Quantum free energy of scalar vibrations on a two-dimensional net with coordination 3, 4, 6 and 7 at T = 1/10

The infinite net has sites A, B, C and D in each cell (r₁,r₂). The bonds are A–A(0,1), A–B, A–C, A–C(−1,0), A–D, A–D(0,−1), B–B(0,1), C–C(0,1), C–D, C–D(0,−1) and their translates, where a bare letter means cell 0. Each site has one displacement u, with mass 1 on A, B, C and 4 on D. Bonds have energy ½κ(u − u′)², with κ = 1 on every bond. With ħ and Boltzmann's constant 1, bound W, the excess of the quantum over the classical free energy per mode.

Bounds are rounded outwards (lower ones down, upper ones up), and the gaps between them come from the printed numbers. The factor by which the site weights grow is rounded up to a multiple of 1/2.

W is the mean of g = T ln(sinh y/y), y = 5√x, over the eigenvalues x = ω² of D, the matrix of force constants with each row divided by the mass of its site. As a sum of T ln(1 + x/ν²) over Matsubara frequencies ν, g(x) has derivatives of alternating sign. The absolute entries of D map the site weights (4, 1, 3, 1) to (45, 9, 34, 9/2), at most 23/2 times as much, so x ≤ 23/2.

Site A has two springs to mass 4 and five springs to mass 1, so Dᵢᵢ = 7 and (D²)ᵢᵢ = 7² + 2×1/4 + 5×1 = 109/2.
Site B has three springs to mass 1, so Dᵢᵢ = 3 and (D²)ᵢᵢ = 3² + 3×1 = 12.
Site C has two springs to mass 4 and four springs to mass 1, so Dᵢᵢ = 6 and (D²)ᵢᵢ = 6² + 2×1/4 + 4×1 = 81/2.
Site D has four springs to mass 1, so Dᵢᵢ = 1 and (D²)ᵢᵢ = 1² + 4×1/4 = 2.

For k = 0, 1, …, the moments mₖ = ⟨xᵏ⟩ begin 1, 17/4, 109/4, 1615/8, 1617, 218553/16, 3839051/32, 34722215/32. The means of (23/2 − x)xᵏ begin 29/4, 173/8, 223/2, 11273/16, 78975/16, 296917/8.

A Gauss, Radau or Lobatto rule replaces the spectrum by a few weighted nodes with the same moments up to order K, fixing none, one or both ends of x's range as nodes. The others are the roots of a polynomial that is orthogonal under the weight which vanishes at those ends. The rule integrates a Hermite interpolant of g, whose remainder has one sign, so rules with a node at 0 give lower bounds and the others upper bounds.
K = 1: Lobatto gives (29/46) g(0) + (17/46) g(23/2), so W ≥ 0.496.
   Gauss gives g(17/4), so W ≤ 0.729.
K = 2: Radau gives (147/436) g(0) + (289/436) g(109/17), so W ≥ 0.625.
   Radau gives (841/988) g(173/58) + (147/988) g(23/2) ≈ 0.493 + 0.200, so W ≤ 0.693.
K = 3: Lobatto gives 0.2657 g(0) + 0.6611 g(892/173) + 0.07315 g(23/2) ≈ 0 + 0.544 + 0.098, so W ≥ 0.642.
   Gauss, from the roots of 98x² − 918x + 1231, gives 0.5708 g(1.622) + 0.4292 g(7.746) ≈ 0.2182 + 0.4545, so W ≤ 0.673.
K = 4: Radau, from the roots of 7386x² − 87754x + 211823, gives 0.1895 g(0) + 0.5151 g(3.369) + 0.2954 g(8.512) ≈ 0 + 0.323 + 0.331, so W ≥ 0.654.
   Radau, from the roots of 43614x² − 345202x + 358901, gives 0.4792 g(1.231) + 0.4836 g(6.684) + 0.03722 g(23/2) ≈ 0.151 + 0.468 + 0.050, so W ≤ 0.669.
K = 5: Lobatto, from the roots of 717802x² − 7214318x + 13810871, gives 0.15208 g(0) + 0.44561 g(2.5731) + 0.37865 g(7.4774) + 0.023657 g(23/2) ≈ 0 + 0.2337 + 0.3924 + 0.0318, so W ≥ 0.6579.
   Gauss, from the roots of 160548x³ − 2465742x² + 9833684x − 7012315, gives 0.389741 g(0.907315) + 0.432304 g(5.20844) + 0.177955 g(9.24253) ≈ 0.097772 + 0.358089 + 0.209743, so W ≤ 0.6657.

Gaps are relative to the last row's midpoint, W ≈ 0.664, and some odd K are skipped.
K | W ≥ | W ≤ | gap/W
6 | 0.6613 | 0.6650 | 0.56%
7 | 0.6624 | 0.6645 | 0.32%
8 | 0.66337 | 0.66433 | 0.14%
10 | 0.66374 | 0.66410 | 0.054%
12 | 0.66386 | 0.66400 | 0.021%
14 | 0.663906 | 0.663958 | 0.0078%
16 | 0.663925 | 0.663946 | 0.0032%
18 | 0.6639322 | 0.6639405 | 0.0013%
20 | 0.6639348 | 0.6639383 | 0.00053%
These rules and 20 exact moments took 0.2 s. The Wigner–Kirkwood series begins 85/48 − 2725/288 + 1009375/9072 − 240625/144 ≈ −1567, with growing terms. At K = 8, knowing only x ≤ 23 gives W ≤ 0.66441, and having no ceiling W ≤ 0.66447, which multiply the gap by 1.1 and 1.1.

Doubling the mass of every C changes the moments to 1, 7/2, 39/2, 4273/32, 65025/64, …, and K = 20 then gives 0.5852235 ≤ W′ ≤ 0.5852260. The reduced isotopic partition-function ratio r per C has ln r = 4(W − W′)/T, so 3.14835 ≤ ln r ≤ 3.14860, where Bigeleisen and Mayer's first-order formula gives 12.5.